Building a superpotential for an exponential wall, one function at a time

In the continuum in three dimensions, H = −∇² + V(r) (ħ = 1, mass ½), with V(r) = 0.25e^r. Bound the lowest level E with ℓ = 0 and with ℓ = 1 by factorizing H. Errors are relative to the kinetic energy.

Bounds are rounded outwards (lower ones down, upper ones up). Errors come from the printed numbers, unless stated otherwise.

For ℓ = 0 and any φ(r), let A = d/dr − 1/r + φ. On reduced radial functions H = A†A + L, where L = V + φ′ + 2φ/r − φ², so E ≥ inf L (Barta), as A†A ≥ 0. If the solution of Au = 0 has a finite norm and energy, it gives the upper bound ⟨L⟩. Maximizing inf L is a convex problem. Of 27 candidate terms, each step adds the one that does best and can be rounded and proved in interval arithmetic, with near ties going to the shorter formula. A few of the others, picked by rank, are compared with it, using unrounded and uncertified optima. The tables give each step's bounds, L at a few radii, and the time to round and prove the lower bound. Errors are measured from the middle of the node count's interval.

1. Alone, r/√(25 + r²) leaves an error of 14%. Using r/(25 + r²) instead would make it 1.4 times as large, and using r e^(−0.04r²) instead would make it 1.5 times as large. With φ = 3.1r/√(25 + r²), L = 0.25e^r + 9.3/√(25 + r²) − 9.61r²/(25 + r²) − 3.1r²/(25 + r²)^(3/2) ≥ 2.05, tightest at r ≈ 1.5. Here u = r exp(−3.1√(25 + r²)).
2. Adding r e^(−0.04r²) removes 62% of the error. That gain would be 87% as large with r/(25 + r²), under 1% with 1/√r and under 1% with a constant. With φ = 9r/√(25 + r²) − 1.17r e^(−0.04r²), L = 0.25e^r − 3.51e^(−0.04r²) + 0.0936r²e^(−0.04r²) + 27/√(25 + r²) − 1.3689r²e^(−0.08r²) + 21.06r²e^(−0.04r²)/√(25 + r²) − 81r²/(25 + r²) − 9r²/(25 + r²)^(3/2) ≥ 2.14, tightest at r ≈ 0 and 2.0. Here u = r exp(−9√(25 + r²) − 14.625e^(−0.04r²)).
3. Adding r e^(−0.2r) removes 95% of the error. That gain would be 94% as large with r/√(0.25 + r²), 89% with 1/(5 + r) and 77% with 1/r. With φ = 11.35r/√(25 + r²) − 1.874r e^(−0.04r²) + 0.2512r e^(−0.2r), φ′ = 283.75/(25 + r²)^(3/2) + 0.07496(2r² − 25)e^(−0.04r²) + 0.05024(5 − r)e^(−0.2r) and L ≥ 2.1913, tightest at r ≈ 0, 1.2 and 2.3.
4. Adding r e^(−r²) removes 52% of the error. That gain would be 75% as large with r/(1 + r²). With φ = 11.6r/√(25 + r²) − 2.05r e^(−0.04r²) + 0.40718r e^(−0.2r) − 0.0211r e^(−r²), φ′ = 290/(25 + r²)^(3/2) + 0.082(2r² − 25)e^(−0.04r²) + 0.081436(5 − r)e^(−0.2r) + 0.0211(2r² − 1)e^(−r²) and L ≥ 2.1928, tightest at r ≈ 0.75, 1.4 and 2.5.

A validated node count gives 2.1941734 < E < 2.1941735, with a kinetic energy near 1.02.
step | lower | error | upper | error | L(0.2) | L(0.78) | L(1.3) | L(2) | L(3) | time
1 | 2.05 | 14% | 2.257 | 6.2% | 2.15 | 2.14 | 2.07 | 2.17 | 3.93 | 20 ms
2 | 2.14 | 5.3% | 2.1954 | 0.12% | 2.182 | 2.222 | 2.190 | 2.140 | 2.623 | 40 ms
3 | 2.1913 | 0.28% | 2.194227 | 0.0053% | 2.1973 | 2.1935 | 2.1917 | 2.1928 | 2.2630 | 0.1 s
4 | 2.1928 | 0.13% | 2.194196 | 0.0022% | 2.2048 | 2.1930 | 2.1930 | 2.1941 | 2.2260 | 0.1 s

Refitting without one term multiplies the final unrounded error by 130 (r/√(25 + r²)), 40 (r e^(−0.04r²)), 7.7 (r e^(−0.2r)) and 2.2 (r e^(−r²)). At step 4 the dual optimum (uncertified), the lowest-energy distribution that these terms can't rule out, puts probabilities 0.327, 0.515 and 0.158 at r ≈ 0.723, 1.48 and 2.42. Its ⟨r⟩ ≈ 1.38 and ⟨V⟩ ≈ 1.18 compare with the true 1.38 and 1.18.

For ℓ = 1, L = V + φ′ + 4φ/r − φ².

1. Alone, r/√(25 + r²) leaves an error of 13%. Using r/(25 + r²) instead would make it 1.4 times as large, and using r e^(−0.04r²) instead would make it 1.5 times as large. With φ = 3.5r/√(25 + r²), L = 0.25e^r + 17.5/√(25 + r²) − 12.25r²/(25 + r²) − 3.5r²/(25 + r²)^(3/2) ≥ 3.31, tightest at r ≈ 1.9. Here u = r² exp(−3.5√(25 + r²)).
2. Adding r e^(−0.04r²) removes 76% of the error. That gain would be 86% as large with r/(25 + r²). With φ = 10r/√(25 + r²) − 1.352r e^(−0.04r²), L = 0.25e^r − 6.76e^(−0.04r²) + 0.10816r²e^(−0.04r²) + 50/√(25 + r²) − 1.827904r²e^(−0.08r²) + 27.04r²e^(−0.04r²)/√(25 + r²) − 100r²/(25 + r²) − 10r²/(25 + r²)^(3/2) ≥ 3.488, tightest at r ≈ 0 and 2.2. Here u = r² exp(−10√(25 + r²) − 16.9e^(−0.04r²)).
3. Adding r e^(−0.2r) removes 90% of the error. That gain would be 98% as large with r/√(1 + r²). With φ = 11.7r/√(25 + r²) − 1.93r e^(−0.04r²) + 0.2624r e^(−0.2r), φ′ = 292.5/(25 + r²)^(3/2) + 0.0772(2r² − 25)e^(−0.04r²) + 0.05248(5 − r)e^(−0.2r) and L ≥ 3.5376, tightest at r ≈ 1.4 and 2.5.

A validated node count gives 3.543376 < E < 3.543377, with a kinetic energy near 1.81.
step | lower | error | upper | error | L(0.5) | L(1.2) | L(1.8) | L(2.4) | L(3) | time
1 | 3.31 | 13% | 3.635 | 5.1% | 3.77 | 3.53 | 3.32 | 3.50 | 4.62 | 20 ms
2 | 3.488 | 3.1% | 3.5451 | 0.095% | 3.571 | 3.570 | 3.514 | 3.496 | 3.745 | 50 ms
3 | 3.5376 | 0.32% | 3.54353 | 0.0085% | 3.5714 | 3.5386 | 3.5404 | 3.5382 | 3.5753 | 90 ms

At step 3 the dual optimum (uncertified), the lowest-energy distribution that these terms can't rule out, puts probabilities 0.61 and 0.39 at r ≈ 1.34 and 2.47. Its ⟨r⟩ ≈ 1.78 and ⟨V⟩ ≈ 1.74 compare with the true 1.78 and 1.73.

These factorizations alone put the excitation energy between 1.3434 and 1.3508.